22 free fermions in a floor plan of eight rectangles

· A · ·
· B · ·
C D E F
G · H ·

The lettered columns are 1, 2, 1 and 3 wide, and the rows, from the top, 2, 1, 2 and 3 high. Spinless fermions fill the lowest 22 levels λₙ of the continuum −∇² in their union, which has hard walls. Bound each level and the total energy. What would spin change?

Bounds are rounded outwards (lower ones down, upper ones up). Gaps and percentages come from the printed bounds.

With area 26, the Li–Yau bound on the sum is 2π×22²/26 ≥ 116.9. Cutting the region into rectangles, and freeing each side that isn't entirely wall, lowers every level. A rectangle's levels are π² times the sum of (half-waves/length)² along x and y:

piece | size | hard on | levels/π²
AB | 2×3 | left, right, top | (1/2)² + (1/6)² = 5/18; (1/2)² + (1/2)² = 1/2; (1/2)² + (5/6)² = 17/18; 1 + (1/6)² = 37/36; 1 + (1/2)² = 5/4; too high: (1/2)² + (7/6)² = 29/18
CDE | 4×2 | left | (1/8)² + 0 = 1/64; (3/8)² + 0 = 9/64; (1/8)² + (1/2)² = 17/64; (3/8)² + (1/2)² = 25/64; (5/8)² + 0 = 25/64; (5/8)² + (1/2)² = 41/64; (7/8)² + 0 = 49/64; (1/8)² + 1 = 65/64; (7/8)² + (1/2)² = 65/64; (3/8)² + 1 = 73/64; too high: (9/8)² + 0 = 81/64
F | 3×2 | right, bottom, top | (1/6)² + (1/2)² = 5/18; (1/2)² + (1/2)² = 1/2; (5/6)² + (1/2)² = 17/18; (1/6)² + 1 = 37/36; (1/2)² + 1 = 5/4; too high: (7/6)² + (1/2)² = 29/18
G, H | 1×3 | left, right, bottom | 1 + (1/6)² = 37/36; 1 + (1/2)² = 5/4; too high: 1 + (5/6)² = 61/36

Hard partitions raise every level:

piece | size | levels/π²
AB | 2×3 | (1/2)² + (1/3)² = 13/36; (1/2)² + (2/3)² = 25/36; 1 + (1/3)² = 10/9; (1/2)² + 1 = 5/4; 1 + (2/3)² = 13/9; too high: 1 + 1 = 2
CDEF | 7×2 | (1/7)² + (1/2)² = 53/196; (2/7)² + (1/2)² = 65/196; (3/7)² + (1/2)² = 85/196; (4/7)² + (1/2)² = 113/196; (5/7)² + (1/2)² = 149/196; (6/7)² + (1/2)² = 193/196; (1/7)² + 1 = 50/49; (2/7)² + 1 = 53/49; (3/7)² + 1 = 58/49; 1 + (1/2)² = 5/4; (4/7)² + 1 = 65/49; (5/7)² + 1 = 74/49; (8/7)² + (1/2)² = 305/196; too high: (6/7)² + 1 = 85/49
G, H | 1×3 | 1 + (1/3)² = 10/9; 1 + (2/3)² = 13/9; too high: 1 + 1 = 2

Crouzeix–Raviart levels μₙ on triangles of diameter at most h give 1/λₙ ≤ 1/μₙ + (0.1893h)² (Liu). This proves λ₂₄ ≥ 16.1, which lets the Lehmann–Goerisch method turn 23 piecewise polynomial Ritz functions into lower bounds. Level by level, there are four lower bounds and two upper ones:

n | ≥ cut | ≥ enclosing 7×8 box | ≥ Liu | ≥ Lehmann | ≤ Ritz | ≤ partitioned
1 | 0.15 | 0.35 | 1.98 | 2.00541 | 2.00543 | 2.67
2 | 1.38 | 0.81 | 2.84 | 2.86200 | 2.86202 | 3.28
3 | 2.62 | 0.95 | 3.42 | 3.44338 | 3.44339 | 3.57
4 | 2.74 | 1.42 | 3.96 | 3.99836 | 3.99838 | 4.29
5 | 2.74 | 1.58 | 5.09 | 5.13183 | 5.13185 | 5.70
6 | 3.85 | 1.96 | 5.64 | 5.68933 | 5.68935 | 6.86
7 | 3.85 | 2.19 | 7.06 | 7.12918 | 7.12921 | 7.51
8 | 4.93 | 2.42 | 8.16 | 8.25183 | 8.25187 | 9.72
9 | 4.93 | 2.66 | 8.49 | 8.64540 | 8.64552 | 10.08
10 | 6.32 | 3.20 | 9.37 | 9.49529 | 9.49535 | 10.68
11 | 7.55 | 3.27 | 9.99 | 10.13138 | 10.13147 | 10.97
12 | 9.32 | 3.37 | 10.41 | 10.54004 | 10.54014 | 10.97
13 | 9.32 | 3.83 | 10.59 | 10.71085 | 10.71090 | 10.97
14 | 10.02 | 4.05 | 10.95 | 11.07438 | 11.07445 | 11.69
15 | 10.02 | 4.28 | 11.02 | 11.15010 | 11.15017 | 12.34
16 | 10.14 | 4.61 | 11.84 | 11.99634 | 11.99645 | 12.34
17 | 10.14 | 4.66 | 12.16 | 12.32642 | 12.32654 | 13.10
18 | 10.14 | 5.18 | 12.36 | 12.53545 | 12.53563 | 14.26
19 | 10.14 | 5.65 | 13.06 | 13.23006 | 13.23021 | 14.26
20 | 11.25 | 5.66 | 13.67 | 13.86187 | 13.86228 | 14.26
21 | 12.33 | 5.69 | 14.11 | 14.31483 | 14.31514 | 14.91
22 | 12.33 | 5.75 | 14.96 | 15.20259 | 15.20365 | 15.36

Below, bracketing sums the cut and partitioned columns, and the finer Liu row and the last row sum theirs. The other rows are separate runs. Rows with a polynomial degree use Lehmann–Goerisch and Ritz, on meshes that are plain or graded towards the re-entrant corners. Liu's totals are compared with the last upper bound.

method | size | total ≥ | total ≤ | gap/upper | time
bracketing | 5 and 4 pieces | 156 | 220 | 29% | –
Liu, h = 0.56 | 618 edges | 172.2 | – | 15% | 70 ms
Liu, h = 0.14 | 10392 edges | 201.1 | – | 1.3% | 1.6 s
degree 2 | 179 functions | no bound, as Ritz value 23 is 17.14 | 213.8 | – | 10 ms
degree 3 | 433 functions | 199.0 | 204.7 | 2.8% | 40 ms
degree 3, graded | 997 functions | 201.8 | 204.1 | 1.1% | 80 ms
degree 5, graded | 4471 functions | 203.7263 | 203.7294 | 0.0015% | 0.4 s

With spin ½, the 22 particles can share orbitals.

up, down | lower | upper | share of the polarized energy
21, 1 | 190.52 | 190.54 | 94%
20, 2 | 179.07 | 179.08 | 88%
19, 3 | 168.65 | 168.66 | 83%
18, 4 | 159.42 | 159.43 | 78%
17, 5 | 152.02 | 152.03 | 75%
16, 6 | 145.38 | 145.39 | 71%
15, 7 | 140.51 | 140.52 | 69%
14, 8 | 137.61 | 137.63 | 68%
13, 9 | 135.19 | 135.20 | 66%
12, 10 | 133.97 | 133.98 | 66%
11, 11 | 133.56 | 133.57 | 66%